Order of two Bloch levels at L in a hexagonal lattice with space group P6/m

A particle in the infinite continuum has H = −∇² + V, with

V = −1.5 C₁ + C₂
C₁ = [cos x + cos y + cos(x − y)] cos z
C₂ = cos(3x − y) + cos(2x − 3y) + cos(x + 2y)

The coordinates are the phases bᵢ·r of the cell's reciprocal basis, so ∇² = ∂x² + ∂x∂y + ∂y² + 1.5∂z², with energies in units of ħ²b₁²/2m. Reciprocal vectors G = (h, j, l) have integer entries, and |G|² = h² + hj + j² + 1.5l².

At Bloch vector k = (1/2, 0, 1/2), sector A is even under (x, y, z) → (−x, −y, z) and (x, y, −z). Sector B is even under (−x, −y, −z), and odd under (x, y, −z). Bound their lowest levels, E_A and E_B, and Δ = E_B − E_A.

Bounds are rounded outwards (lower ones down, upper ones up), and each term in a sum's upper bound is rounded up. Percentages and bounds on Δ come from the printed numbers.

Term by term V ≥ −(1.5×3 + 1×3) = −7.5, and subdividing the cell proves V ≥ v = −4.06.

Sector A has symmetrized waves of kinetic energy 0.625, 1.125, 2.125, …, of which 16 are needed.

function | kinetic energy t | mean square
f₁ = cos(x/2) cos(z/2) | 0.625 | 1/4
f₂ = cos(x/2 − y) cos(z/2) | 1.125 | 1/4
f₃ = cos(3x/2 − y) cos(z/2) | 2.125 | 1/4
f₄ = cos(x/2 + y) cos(z/2) | 2.125 | 1/4
f₅ = cos(3x/2) cos(z/2) | 2.625 | 1/4
f₆ = cos(x/2) cos(3z/2) | 3.625 | 1/4
f₇ = cos(x/2 − y) cos(3z/2) | 4.125 | 1/4
f₈ = cos(5x/2 − y) cos(z/2) | 5.125 | 1/4
f₉ = cos(3x/2 − y) cos(3z/2) | 5.125 | 1/4
f₁₀ = cos(x/2 + y) cos(3z/2) | 5.125 | 1/4
f₁₁ = cos(3x/2) cos(3z/2) | 5.625 | 1/4
f₁₂ = cos(x/2 + 2y) cos(z/2) | 5.625 | 1/4
f₁₃ = cos(3x/2 − 3y) cos(z/2) | 7.125 | 1/4
f₁₄ = cos(5x/2 − 3y) cos(z/2) | 8.125 | 1/4
f₁₅ = cos(3x/2 + 2y) cos(z/2) | 9.625 | 1/4
f₁₆ = cos(7x/2 − y) cos(z/2) | 10.125 | 1/4

C₁f₁ = (1/4) f₁ + (1/2) f₂ + (1/4) f₃ + (1/4) f₄ + (1/4) f₅ + (1/4) f₆ + (1/2) f₇ + (1/4) f₉ + (1/4) f₁₀ + (1/4) f₁₁
C₂f₁ = (1/2) f₈ + (1/2) f₁₂ + (1/2) f₁₃ + (1/2) f₁₄ + (1/2) f₁₅ + (1/2) f₁₆
Vf₁ = −0.375 f₁ − 0.75 f₂ − 0.375 f₃ − 0.375 f₄ − 0.375 f₅ − 0.375 f₆ − 0.75 f₇ + 0.5 f₈ − 0.375 f₉ − 0.375 f₁₀ − 0.375 f₁₁ + 0.5 f₁₂ + 0.5 f₁₃ + 0.5 f₁₄ + 0.5 f₁₅ + 0.5 f₁₆

So f₁ has energy θ = 0.625 − 0.375 = 0.25, and squared couplings (after normalization) w₂ = 0.75² = 0.5625, w₃ = 0.375² = 0.140625, w₄ = 0.375² = 0.140625, w₅ = 0.375² = 0.140625, w₆ = 0.375² = 0.140625, w₇ = 0.75² = 0.5625, w₈ = 0.5² = 0.25, w₉ = 0.375² = 0.140625, w₁₀ = 0.375² = 0.140625, w₁₁ = 0.375² = 0.140625, w₁₂ = 0.5² = 0.25, w₁₃ = 0.5² = 0.25, w₁₄ = 0.5² = 0.25, w₁₅ = 0.5² = 0.25 and w₁₆ = 0.5² = 0.25. Orthogonal to f₁, H ≥ t + v ≥ 1.125 − 4.06 = −2.935. By the Schur complement, any E below −2.935 with Σ w/(t + v − E) ≤ θ − E is a lower bound. At E = −3.16 the sum is 0.5625/0.225 + 0.28125/1.225 + 0.140625/1.725 + 0.140625/2.725 + 0.5625/3.225 + 0.53125/4.225 + 0.390625/4.725 + 0.25/6.225 + 0.25/7.225 + 0.25/8.725 + 0.25/9.225 ≤ 2.500 + 0.230 + 0.082 + 0.052 + 0.175 + 0.126 + 0.083 + 0.041 + 0.035 + 0.029 + 0.028 = 3.381, and θ − E = 3.41, so E_A ≥ −3.16. Temple's inequality gives nothing from f₁, since −2.935, the bound on the sector's second level, doesn't exceed θ. V averages 0 in f₂, so f₁ + u f₂ has energy (0.25 − 1.5 u + 1.125 u²)/(1 + u²), and u = 0.57 gives E_A ≤ −0.18.

Sector B starts at t = 0.625, 1.125, 2.125, …, of which 14 are needed.

function | t | mean square
g₁ = sin(x/2) sin(z/2) | 0.625 | 1/4
g₂ = sin(3x/2 − y) sin(z/2) | 2.125 | 1/4
g₃ = sin(x/2 + y) sin(z/2) | 2.125 | 1/4
g₄ = sin(3x/2) sin(z/2) | 2.625 | 1/4
g₅ = sin(x/2) sin(3z/2) | 3.625 | 1/4
g₆ = sin(5x/2 − y) sin(z/2) | 5.125 | 1/4
g₇ = sin(3x/2 − y) sin(3z/2) | 5.125 | 1/4
g₈ = sin(x/2 + y) sin(3z/2) | 5.125 | 1/4
g₉ = sin(3x/2) sin(3z/2) | 5.625 | 1/4
g₁₀ = sin(x/2 + 2y) sin(z/2) | 5.625 | 1/4
g₁₁ = sin(3x/2 − 3y) sin(z/2) | 7.125 | 1/4
g₁₂ = sin(5x/2 − 3y) sin(z/2) | 8.125 | 1/4
g₁₃ = sin(3x/2 + 2y) sin(z/2) | 9.625 | 1/4
g₁₄ = sin(7x/2 − y) sin(z/2) | 10.125 | 1/4

C₁g₁ = (1/4) g₁ − (1/4) g₂ − (1/4) g₃ − (1/4) g₄ − (1/4) g₅ + (1/4) g₇ + (1/4) g₈ + (1/4) g₉
C₂g₁ = −(1/2) g₆ − (1/2) g₁₀ − (1/2) g₁₁ + (1/2) g₁₂ + (1/2) g₁₃ + (1/2) g₁₄
Vg₁ = −0.375 g₁ + 0.375 g₂ + 0.375 g₃ + 0.375 g₄ + 0.375 g₅ − 0.5 g₆ − 0.375 g₇ − 0.375 g₈ − 0.375 g₉ − 0.5 g₁₀ − 0.5 g₁₁ + 0.5 g₁₂ + 0.5 g₁₃ + 0.5 g₁₄

Here θ = 0.625 − 0.375 = 0.25, and w₂ = 0.375² = 0.140625, w₃ = 0.375² = 0.140625, w₄ = 0.375² = 0.140625, w₅ = 0.375² = 0.140625, w₆ = 0.5² = 0.25, w₇ = 0.375² = 0.140625, w₈ = 0.375² = 0.140625, w₉ = 0.375² = 0.140625, w₁₀ = 0.5² = 0.25, w₁₁ = 0.5² = 0.25, w₁₂ = 0.5² = 0.25, w₁₃ = 0.5² = 0.25 and w₁₄ = 0.5² = 0.25. E must stay below 1.125 − 4.06 = −2.935. At E = −2.94 the sum is 0.28125/1.005 + 0.140625/1.505 + 0.140625/2.505 + 0.53125/4.005 + 0.390625/4.505 + 0.25/6.005 + 0.25/7.005 + 0.25/8.505 + 0.25/9.005 ≤ 0.280 + 0.094 + 0.057 + 0.133 + 0.087 + 0.042 + 0.036 + 0.030 + 0.028 = 0.787, and θ − E = 3.19, so E_B ≥ −2.94. Temple fails, as −2.935 ≤ θ. V averages 0 in g₂, so g₁ + u g₂ has energy (0.25 + 0.75 u + 2.125 u²)/(1 + u²), and u = −0.19 gives E_B ≤ 0.18.

So far −2.76 ≤ Δ ≤ 3.34, which leaves the order open. Now let P project on a sector's n functions of least kinetic energy, listed above or not. Ritz's upper bound ignores the rest. Schur's lower bound keeps the couplings to them, but lowers V to −4.06 among them. Aronszajn's lowers W = V + 4.06 ≥ 0 to WP(PWP)⁻¹PW, and also bounds the second level, which Temple's inequality needs.

sector | n | Ritz (upper) | Schur | Aronszajn | Temple | (upper − best lower)/splitting | time
A | 1 | 0.25 | −3.16 | −2.96 | no bound | 492% | 5 ms
A | 4 | −0.37 | −1.93 | −1.61 | no bound | 190% | 4 ms
A | 9 | −0.71 | −1.30 | −1.19 | −2.47 | 74% | 5 ms
A | 20 | −0.87 | −1.03 | −1.02 | −1.45 | 23% | 15 ms
A | 48 | −0.968 | −0.981 | −0.980 | −1.045 | 1.8% | 16 ms
A | 112 | −0.97721 | −0.97762 | −0.97761 | −0.98205 | 0.061% | 38 ms
A | 247 | −0.9775625 | −0.9775661 | −0.9775660 | −0.9776326 | 0.00054% | 0.2 s
B | 1 | 0.25 | −2.94 | −2.94 | no bound | 489% | 4 ms
B | 4 | 0.09 | −1.60 | −1.50 | no bound | 244% | 5 ms
B | 9 | −0.03 | −0.71 | −0.61 | −13.19 | 89% | 4 ms
B | 20 | −0.23 | −0.40 | −0.38 | −1.61 | 23% | 8 ms
B | 48 | −0.3168 | −0.3273 | −0.3269 | −0.4781 | 1.5% | 15 ms
B | 112 | −0.32418 | −0.32480 | −0.32479 | −0.34066 | 0.093% | 42 ms
B | 247 | −0.3246981 | −0.3247024 | −0.3247024 | −0.3249096 | 0.00066% | 0.2 s

Hence 0.6528601 ≤ Δ ≤ 0.6528679, and A is lower. Among all the levels at this k (uncertified), E_A is band 1 and E_B is band 2.

First-order perturbation theory gives Δ = 0, missing the splitting. Second order gives 0.25 − 0.5625/0.5 − 0.28125/1.5 − 0.140625/2 − 0.140625/3 − 0.5625/3.5 − 0.53125/4.5 − 0.390625/5 − 0.25/6.5 − 0.25/7.5 − 0.25/9 − 0.25/9.5 ≈ −1.662 for A, which is provably too low, by about 105% of |Δ|. For B it gives 0.25 − 0.28125/1.5 − 0.140625/2 − 0.140625/3 − 0.53125/4.5 − 0.390625/5 − 0.25/6.5 − 0.25/7.5 − 0.25/9 − 0.25/9.5 ≈ −0.377, which is provably too low, by about 8.0% of |Δ|.

Against E_B ≈ −0.325, at n = 9 the Ritz value, −0.035, is 0.290 too high and the Schur bound, −0.710, is 0.385 too low. The omitted part of the state has mean kinetic energy 6.3 and mean potential −0.5 (uncertified), where the bound assumes −4.06. Giving every omitted function the least of their kinetic energies, 5.125, makes the Schur bound −1.006, which multiplies its error by 1.8. Using the floor −7.5 instead makes the Schur bound −2.686, which multiplies its error by 6.1.